Glauber dynamics of the Ising model with mixed couplings on the checkerboard lattice

Every site of the checkerboard lattice (each site has 4 axial bonds and 2 diagonal bonds) has a spin + or −. A configuration's weight has a factor 4/5 per axial bond with equal spins and 6/5 per diagonal bond with equal spins. At rate 1 each site is redrawn given the rest. Bound the generator's least nonzero decay rate Δ, for all large periodic systems whose sides are multiples of 6 cells.

All bounds and ranges are rounded outwards (lower limits down, upper ones up). The percentage width comes from the printed bounds.

Dobrushin's bound. A one-site difference between two coupled copies heals at rate 1. It spreads to a neighbour no faster than its influence, the total variation by which it changes that neighbour's law. So Δ ≥ 1 − Σ influence. Throughout, outside neighbours are treated as independent, even if shared or adjacent, which only adds cases. A site's law, as one neighbour (the partner) changes, with one row for each value of its odds:
other neighbours | odds +:− without the partner | P(+) if the partner is +, − | influence (decimals rounded up)
axial bond (largest only):
axial +++, diagonal ++ | 2304:3125 | 9216/24841, 576/1201 | 0.1087
axial ++−, diagonal ++ | 144:125 | 576/1201, 36/61 | 0.1106
axial ++−, diagonal +− | 4:5 | 16/41, 1/2 | 9/82
axial ++−, diagonal −− | 5:9 | 4/13, 25/61 | 81/793
axial +−−, diagonal ++ | 9:5 | 36/61, 9/13 | 81/793
axial +−−, diagonal +− | 5:4 | 1/2, 25/41 | 9/82
axial +−−, diagonal −− | 125:144 | 25/61, 625/1201 | 0.1106
axial −−−, diagonal −− | 3125:2304 | 625/1201, 15625/24841 | 0.1087
diagonal bond (largest only):
axial ++++, diagonal + | 1536:3125 | 9216/24841, 256/881 | 0.0805
axial +++−, diagonal + | 96:125 | 576/1201, 16/41 | 0.0894
axial +++−, diagonal − | 8:15 | 16/41, 4/13 | 44/533
axial ++−−, diagonal + | 6:5 | 36/61, 1/2 | 11/122
axial ++−−, diagonal − | 5:6 | 1/2, 25/61 | 11/122
axial +−−−, diagonal + | 15:8 | 9/13, 25/41 | 44/533
axial +−−−, diagonal − | 125:96 | 25/41, 625/1201 | 0.0894
axial −−−−, diagonal − | 3125:1536 | 625/881, 15625/24841 | 0.0805
With the largest influences rounded up, 1 − (4·0.1106 + 2·11/122) gives Δ ≥ 0.377.

Pairs. Minus the generator is a sum H of projectors hₓ = 1 − (conditional average over site x), which commute unless adjacent, so H² ≥ H + Σ{h,h′} over bonds. Also {h,h′} ≥ −c(h + h′), with c the two sites' maximal correlation given the rest. The largest distinct values:
bond | their odds without each other | joint weights | c²
axial | 144:125, 144:125 | [[20736,22500], [22500,15625]] | 0.01222
diagonal | 6:5, 6:5 | [[36,25], [25,25]] | 275²/(61·50·61·50) = 121/14884
So the largest c on each bond equals the largest influence, and this gains nothing on Dobrushin.

Clusters. A semidefinite program shares the products in H² among the bonds and the connected sets of k sites, so that each set's Σb{h,h′} + Σah is ≥ 0 for every boundary. Then Δ ≥ 1 − Σa, summed over the sets that contain a site.
k | shapes | boundary cases | Δ ≥ (each a constant) | Δ ≥ (each a depends on the neighbours) | unknowns in the latter | seconds
2 | 2 | 133 | 0.377 | 0.395 | 44 | 0.1
3 | 4 | 2394 | 0.380 | 0.404 | 274 | 7
Without the positive products of non-neighbours, k = 3 gives 0.403.

Upper bound. Δ ≤ ⟨H²⟩/⟨H⟩ for any test function. Take Σεₓuₓ, with u = 1, −1 on +, − and ε changing sign across axial bonds only. With dₓ = hₓuₓ, the ratio is 1 + 2Σ_bonds Re(ε*ε′)⟨dd′⟩/Σ_sites |ε|²⟨d²⟩. Each average lies between its extremes over all boundary conditions of a surrounding patch:
patch | ⟨d²⟩ | ⟨dd′⟩ axial | ⟨dd′⟩ diagonal | Δ ≤
10 sites (0.06 s) | 0.899 to 0.93 | 0.0921 to 0.0979 | −0.0799 to −0.0745 | 0.444
14 sites (0.1 s) | 0.908 to 0.928 | 0.0938 to 0.0973 | −0.0791 to −0.0763 | 0.432
20 sites (2 s) | 0.917 to 0.925 | 0.0954 to 0.0968 | −0.0789 to −0.0774 | 0.421
Per cell, the last is 1 + (−8·0.0954 − 4·0.0774)/(2·0.925). So 0.404 ≤ Δ ≤ 0.421, a width of 4.0% of the upper bound.